Concavity in a coupling for hard-core bosons on a graph of eight sites and 16 bonds

The bonds ⟨ij⟩ are 1–2, 1–3, 1–4, 1–5, 1–6, 2–5, 2–6, 2–7, 3–5, 3–6, 3–7, 4–5, 4–6, 4–7, 5–6, 7–8. N bosons, at most one to a site, have H = Σ [V nᵢnⱼ − t(bᵢ†bⱼ + bⱼ†bᵢ)]. Bound the lowest eigenvalue E(V) over the whole range given, and at its midpoint the ground-state mean O of dH/dV, which is Σ nᵢnⱼ.
  (a) N = 6; t = 1; 1 ≤ V ≤ 5
  (b) N = 6; t = 1 on 1–5, 1–6, 2–7, 3–7, 4–7, 5–6, 7–8 and 3 elsewhere; −2 ≤ V ≤ 4
  (c) N = 6; t = 1; 1 ≤ V ≤ 7

Bounds are rounded outwards (lower ones down, upper ones up). Percentages come from the rounded numbers as printed.

(a) No off-diagonal element is positive, so by Perron–Frobenius some ground state is nonnegative and has every symmetry. Up to the site permutations (1 5 6), (1 5), (2 3) and (2 4), the amplitudes (with their weights) are ψ₁ on 11111100 (1), ψ₂ on 11111010 (3), ψ₃ on 11111001 (3), ψ₄ on 11110011 (3), ψ₅ on 11101110 (3), ψ₆ on 11101101 (3), ψ₇ on 11101011 (9), ψ₈ on 11001111 (3). The weight w counts the configurations that share an amplitude. H is symmetric for the squared norm Σ wψ², and ⟨H⟩ = Σ wψ(Hψ)/Σ wψ². On the amplitudes, H acts as
  (Hψ)₁ = 12Vψ₁ − 3ψ₅
  (Hψ)₂ = (−2 + 10V)ψ₂ − ψ₃ − 3ψ₅
  (Hψ)₃ = −ψ₂ + (−2 + 7V)ψ₃ − 3ψ₆ − 3ψ₇
  (Hψ)₄ = (−2 + 7V)ψ₄ − 6ψ₇
  (Hψ)₅ = −ψ₁ − 3ψ₂ + 11Vψ₅ − ψ₆
  (Hψ)₆ = −3ψ₃ − ψ₅ + 9Vψ₆ − 2ψ₈
  (Hψ)₇ = −ψ₃ − 2ψ₄ + (−2 + 8V)ψ₇ − 2ψ₈
  (Hψ)₈ = −2ψ₆ − 6ψ₇ + 8Vψ₈

For any positive ψ, the lowest level is a weighted average of the entry-by-entry ratios Hψ/ψ, as the overlap of ψ with that nonnegative ground state shows. So the least ratio is a lower bound (Barta). Barta's bound at the two ends:
  at V = 1, ψ = (2, 8, 46, 55, 5, 26, 42, 40) gives Hψ = (9, 3, 18, 23, 3, 11, 16, 16) and E ≥ 3/8 ≥ 0.37
  at V = 5, ψ = (1, 2, 30, 41, 1, 8, 18, 13) gives Hψ = (57, 63, 910, 1245, 40, 243, 546, 396) and E ≥ 91/3 ≥ 30.33
A minimum of linear functions is concave, so in between E lies above the chord through these bounds: E ≥ −7.12 + 7.49V.

The trial state (0, 1, 11, 14, 0, 4, 8, 7) gives
  E ≤ [−39 − 1947 − 3192 − 564 − 4968 − 1176 + (30 + 2541 + 4116 + 432 + 4608 + 1176)V]/(3 + 363 + 588 + 48 + 576 + 147) = (−11886 + 12903V)/1725,
so 15.350 ≤ E(3) ≤ 15.55. The midpoint's ground state is a trial state at both ends, so E(midpoint ± s) ≤ E(midpoint) ± sO. Thus (30.33 − 15.55)/2 ≤ O ≤ (15.55 − 0.37)/2, or 7.390 ≤ O ≤ 7.590. Numerically (uncertified) E(3) ≈ 15.542 and O ≈ 7.484, so the range is 2.7% of |O|.

(b) Now
  (Hψ)₁ = 12Vψ₁ − 3ψ₅
  (Hψ)₂ = (−2 + 10V)ψ₂ − ψ₃ − 9ψ₅
  (Hψ)₃ = −ψ₂ + (−2 + 7V)ψ₃ − 9ψ₆ − 3ψ₇
  (Hψ)₄ = (−2 + 7V)ψ₄ − 18ψ₇
  (Hψ)₅ = −ψ₁ − 9ψ₂ + 11Vψ₅ − ψ₆
  (Hψ)₆ = −9ψ₃ − ψ₅ + 9Vψ₆ − 2ψ₈
  (Hψ)₇ = −ψ₃ − 6ψ₄ + (−2 + 8V)ψ₇ − 6ψ₈
  (Hψ)₈ = −2ψ₆ − 18ψ₇ + 8Vψ₈

Barta's bound at the two ends:
  at V = −2, ψ = (11, 27, 24, 51, 28, 25, 46, 54) gives Hψ = (−348, −870, −774, −1644, −895, −802, −1482, −1742) and E ≥ −871/27 ≥ −32.26
  at V = 4, ψ = (1, 2, 20, 59, 2, 13, 39, 41) gives Hψ = (42, 38, 284, 832, 56, 204, 550, 584) and E ≥ 832/59 ≥ 14.10
The chord gives E ≥ −16.808 + 7.726V, with its left end kept and its slope rounded down.

The trial state (0, 0, 4, 12, 0, 3, 9, 10) gives
  E ≤ [−744 − 6696 − 504 − 12474 − 5040 + (336 + 3024 + 243 + 5832 + 2400)V]/(48 + 432 + 27 + 729 + 300) = (−25458 + 11835V)/1536,
so −9.082 ≤ E(1) ≤ −8.86. The ends then give (14.1 + 8.86)/3 ≤ O ≤ (−8.86 + 32.26)/3, or 7.653 ≤ O ≤ 7.800. Numerically E(1) ≈ −8.878 and O ≈ 7.719, so the range is 1.9% of |O|.

(c) Now
  (Hψ)₁ = 12Vψ₁ − 3ψ₅
  (Hψ)₂ = (−2 + 10V)ψ₂ − ψ₃ − 3ψ₅
  (Hψ)₃ = −ψ₂ + (−2 + 7V)ψ₃ − 3ψ₆ − 3ψ₇
  (Hψ)₄ = (−2 + 7V)ψ₄ − 6ψ₇
  (Hψ)₅ = −ψ₁ − 3ψ₂ + 11Vψ₅ − ψ₆
  (Hψ)₆ = −3ψ₃ − ψ₅ + 9Vψ₆ − 2ψ₈
  (Hψ)₇ = −ψ₃ − 2ψ₄ + (−2 + 8V)ψ₇ − 2ψ₈
  (Hψ)₈ = −2ψ₆ − 6ψ₇ + 8Vψ₈

Barta's bound at the two ends:
  at V = 1, ψ = (2, 8, 46, 55, 5, 26, 42, 40) gives Hψ = (9, 3, 18, 23, 3, 11, 16, 16) and E ≥ 3/8 ≥ 0.37
  at V = 7, ψ = (1, 3, 45, 60, 1, 9, 21, 13) gives Hψ = (81, 156, 2022, 2694, 58, 405, 943, 584) and E ≥ 449/10 = 44.9
The chord gives E ≥ −7.051 + 7.421V, with its left end kept and its slope rounded down.

The trial state (0, 1, 10, 14, 0, 3, 7, 5) gives
  E ≤ [−36 − 1530 − 2940 − 360 − 3906 − 720 + (30 + 2100 + 4116 + 243 + 3528 + 600)V]/(3 + 300 + 588 + 27 + 441 + 75) = (−9492 + 10617V)/1434,
so 22.633 ≤ E(4) ≤ 23. The ends then give (44.9 − 23)/3 ≤ O ≤ (23 − 0.37)/3, or 7.300 ≤ O ≤ 7.544. Numerically E(4) ≈ 22.986 and O ≈ 7.406, so the range is 3.3% of |O|.